Partition function of an Ising spin glass on a 3×5 cylinder

Spins σ = ±1 on sites a to o have H = −ΣJσσ′ over 27 bonds.
J = 1: ab, af, bc, bg, bl, cd, ch, cm, de, di, ej, fg, fk, gh, gl, hi, ij, in, kl, lm, mn, no
J = −1: ak, dn, eo, hm, jo
Bound ln Z at kT = 2.

Bounds are rounded outwards (lower ones down, upper ones up), and the gaps between them come from the printed numbers.

As a trial state, keep only the tree af, bc, bg, ch, de, di, ej, eo, fg, gl, hi, kl, lm, no. Correlations multiply along it, with t = tanh(1/2) = 0.4621, so the other bonds' J⟨σσ⟩ are: ab via fg, t³; ak via fgl, −t⁴; bl via g, t²; cd via hi, t³; cm via bgl, t⁴; dn via eo, t³; fk via gl, t³; gh via bc, t³; hm via cbgl, −t⁵; ij via de, t³; in via deo, −t⁴; jo via e, t²; mn via lgbchideo, −t¹⁰. Gibbs–Bogoliubov adds (2t² + 6t³ − t⁴ − t⁵ − t¹⁰)/T to 15 ln 2 + 14 ln cosh(1/2), so ln Z ≥ 12.554. Retuning the tree's correlations gives 12.985, with bg moving most, to 0.88.

If a random tree contains each bond with probability ρ, then H is the mean of tree models with couplings J/ρ, and convexity bounds ln Z from above. With the two trees
af, ak, bg, ch, cm, de, dn, eo, gh, gl, hi, ij, kl, mn
ab, bc, bl, cd, di, ej, fg, fk, gl, hm, in, jo, lm, no
equally likely, ln Z ≤ 15 ln 2 + 13 ln cosh(1) + ln cosh(1/2) ≤ 16.157. Over all 910,803 spanning trees, ρ is the effective resistance: 38/87 on ch, cm, hm; about 0.44 on bg, bl, di, dn, gl, in; about 0.53 on af, ak, ej, eo, fk, jo; 311/551 on bc, cd, gh, hi, lm, mn; 321/551 on ab, de, fg, ij, kl, no. The unrounded values give 16.132.

Any n sites can hold Σρ ≤ n − 1, and within that limit the best ρ evens out |J|/ρ. The densest part is the whole graph, with Σ|J| = 27 for 14 tree bonds. So ln Z ≤ 15 ln 2 + 14 ln cosh(27/28) ≤ 16.094, whatever the signs.

Splitting Z by the relative signs of some spins merges them into one, which feels the sum of their fields. Each line bounds one branch's ln Z with its own best ρ, after any constant ΣJσσ′/T among the merged spins.
c = n: field b + h + i + 2m + o; 14 ln 2 + 9 ln cosh(1) + 4 ln cosh(7/8) ≤ 14.9764
c = −n: field b + 2d + h − i − o; 14 ln 2 + 6 ln cosh(1) + 7 ln cosh(13/14) ≤ 14.9702
c = n = h: field b + g + 2i + m + o; 1/2 + 13 ln 2 + ln cosh(1) + 7 ln cosh(13/14) + 4 ln cosh(7/8) ≤ 13.977
c = n = −h: field b − g + 3m + o; −1/2 + 13 ln 2 + ln cosh(3/2) + 6 ln cosh(1) + 4 ln cosh(3/4) + ln cosh(1/2) ≤ 13.123
c = −n = h: field b + 2d + g − m − o; 1/2 + 13 ln 2 + ln cosh(1) + 7 ln cosh(13/14) + 4 ln cosh(7/8) ≤ 13.977
c = −n = −h: field b + 2d − g − 2i + m − o; −1/2 + 13 ln 2 + 2 ln cosh(5/4) + 3 ln cosh(1) + 7 ln cosh(13/14) ≤ 13.748
The table sums Z over these branches and those of further splits, giving each its own retuned tree for the lower bound. The spins are picked greedily for the upper bound, in an untimed search. Gaps are relative to ln Z − 15 ln 2, which by enumeration is 3.226.
spins merged | ln Z ≥ | ln Z ≤ | gap | time
cn | 12.915 | 15.667 | 85% | 0.1 s
cnh | 13.151 | 15.147 | 62% | 0.3 s
cnhl | 13.325 | 14.712 | 43% | 0.4 s
cnhla | 13.416 | 14.445 | 32% | 0.8 s
cnhlaf | 13.432 | 14.177 | 23% | 1 s
cnhlafj | 13.526 | 13.987 | 14% | 2 s
cnhlafjd | 13.593 | 13.724 | 4.1% | 3 s

Of five rings of 3 bonds, afk, chm and din are frustrated; of twelve rings of 4 bonds, ablk, cdnm, ghml, hinm and ijon are frustrated. Enumeration gives the levels −19 (×6), −17 (×26), −15 (×64), −13 (×196), … and ln Z = 13.623. Bethe's choice ρ = 1 gives 13.640. At other temperatures, without branching, ln Z is bounded as follows.
T | tree ≥ | exact | reweighted ≤
8 | 10.51 | 10.61 | 10.81
4 | 10.90 | 11.23 | 11.97
1 | 20.96 | 21.44 | 27.99
1/2 | 39.44 | 39.87 | 54.70